Hydrogen in a lens-shaped cavity

Hard paraboloids keep an electron to r + z < 2 and r − z < 2, with H = −½∇² − 1/r, in atomic units. Enclose E, the lowest level with L_z = 0, in the 3D continuum.

Bounds are rounded outwards (lower ones down, upper ones up), as are the least and greatest ratios before they are added. Gaps come from the printed numbers.

The cavity runs from z = −1 to 1, so the free atom gives E ≥ −0.5. The ball of radius 1 about the nucleus fits inside, so a local-energy bound in it gives E ≤ 2.374. The ball of radius 2 contains the cavity, so a local-energy bound in it gives E ≥ −0.1251.

With ξ = r + z, η = r − z and ψ = f(ξ)g(η), r(H − ε)ψ/ψ = α(ξ) + β(η) − 1, where
  αf = −ξf″ − f′ − ½εξf,
  βg = −ηg″ − g′ − ½εηg.
For positive f and g that vanish at the wall, min α + min β ≥ 1 proves E ≥ ε, and max α + max β ≤ 1 proves E ≤ ε, since (H − ε)ψ/ψ then has one sign (Barta). Put ξ = 2t in f and η = 2t in g, with derivatives in t from now on. When a quotient's numerator and denominator are expanded in t^j(1 − t)^(n − j), it is a weighted mean of the ratios of their coefficients.

At ε = 0.96:
  αf = −½t f″ − 0.5f′ − 0.96t f, and a finite α needs f″(1) = −f′(1),
  f = (1 − t)(82 − t − 19t² + t³ + t⁴) = 82 − 83t − 18t² + 20t³ − t⁵,
  α = (41.5 − 1.22t − 11.54t² + 5.74t³ − 0.96t⁴ − 0.96t⁵)/(82 − t − 19t² + t³ + t⁴),
  with ratios 41.5/82 ≈ 0.5061, 206.28/409 ≈ 0.5044, 398.58/797 ≈ 0.5001, 378.8/758 ≈ 0.4997, 178.52/352 ≈ 0.5072, 32.56/64 ≈ 0.5088.
  βg = −½t g″ − 0.5g′ − 0.96t g, and a finite β needs g″(1) = −g′(1),
  g = (1 − t)(174 − t − 42t² + 3t³ + 2t⁴) = 174 − 175t − 41t² + 45t³ − t⁴ − 2t⁵,
  β = (87.5 + 2.46t − 32.04t² + 15.32t³ − 2.88t⁴ − 1.92t⁵)/(174 − t − 42t² + 3t³ + 2t⁴),
  with ratios 87.5/174 ≈ 0.5029, 439.96/869 ≈ 0.5063, 852.8/1694 ≈ 0.5034, 808.96/1611 ≈ 0.5021, 378.98/748 ≈ 0.5067, 68.44/136 ≈ 0.5032.
Since 0.499 + 0.502 > 1, E ≥ 0.96.

At ε = 0.99:
  αf = −½t f″ − 0.5f′ − 0.99t f,
  f = (1 − t)(79 − 19t² + t³ + t⁴) = 79 − 79t − 19t² + 20t³ − t⁵,
  α = (39.5 − 0.71t − 12.5t² + 6.31t³ − 0.99t⁴ − 0.99t⁵)/(79 − 19t² + t³ + t⁴),
  with ratios 39.5/79 ≈ 0.5000, 196.79/395 ≈ 0.4982, 379.66/771 ≈ 0.4924, 359.55/734 ≈ 0.4899, 168.79/341 ≈ 0.4950, 30.62/62 ≈ 0.4939.
  βg = −½t g″ − 0.5g′ − 0.99t g,
  g = (1 − t)(150 + t − 37t² + 2t³ + 2t⁴) = 150 − 149t − 38t² + 39t³ − 2t⁵,
  β = (74.5 + 2t − 25.99t² + 11.63t³ − 1.98t⁴ − 1.98t⁵)/(150 + t − 37t² + 2t³ + 2t⁴),
  with ratios 74.5/150 ≈ 0.4967, 374.5/751 ≈ 0.4987, 727.01/1467 ≈ 0.4956, 690.66/1397 ≈ 0.4944, 323.81/649 ≈ 0.4989, 58.18/118 ≈ 0.4931.
Since 0.500 + 0.499 < 1, E ≤ 0.99.

Polynomials fitted to flatten α and β do better, and are checked exactly. Numerical solutions guide the fits and each ε. The ranges are taken at ε ≈ E, and gaps are relative to the rise 1.48 above the free level. Degree 2 gave no enclosure.
degree | range of α | range of β | lower | upper | relative gap | seconds
3 | 0.11 | 0.11 | 0.76 | 1.36 | 0.41 | 0.2
4 | 0.012 | 0.012 | 0.946 | 1.002 | 0.038 | 0.2
6 | 5.1e-5 | 5.1e-5 | 0.97672 | 0.97695 | 1.6e-4 | 0.1
8 | 1.2e-7 | 1.2e-7 | 0.97682931 | 0.97682985 | 3.6e-7 | 0.2
11 | 8.3e-12 | 8.3e-12 | 0.976829592494 | 0.976829592533 | 2.6e-11 | 0.1
α and β approach the separation constants 0.5000 and 0.5000 (uncertified).

Varying the limit on r + z:
limit on r + z | lower | upper
1.4 | 1.89954 | 1.89955
1.8 | 1.20657 | 1.20658
2 | 0.97682 | 0.97683
2.8 | 0.44274 | 0.44275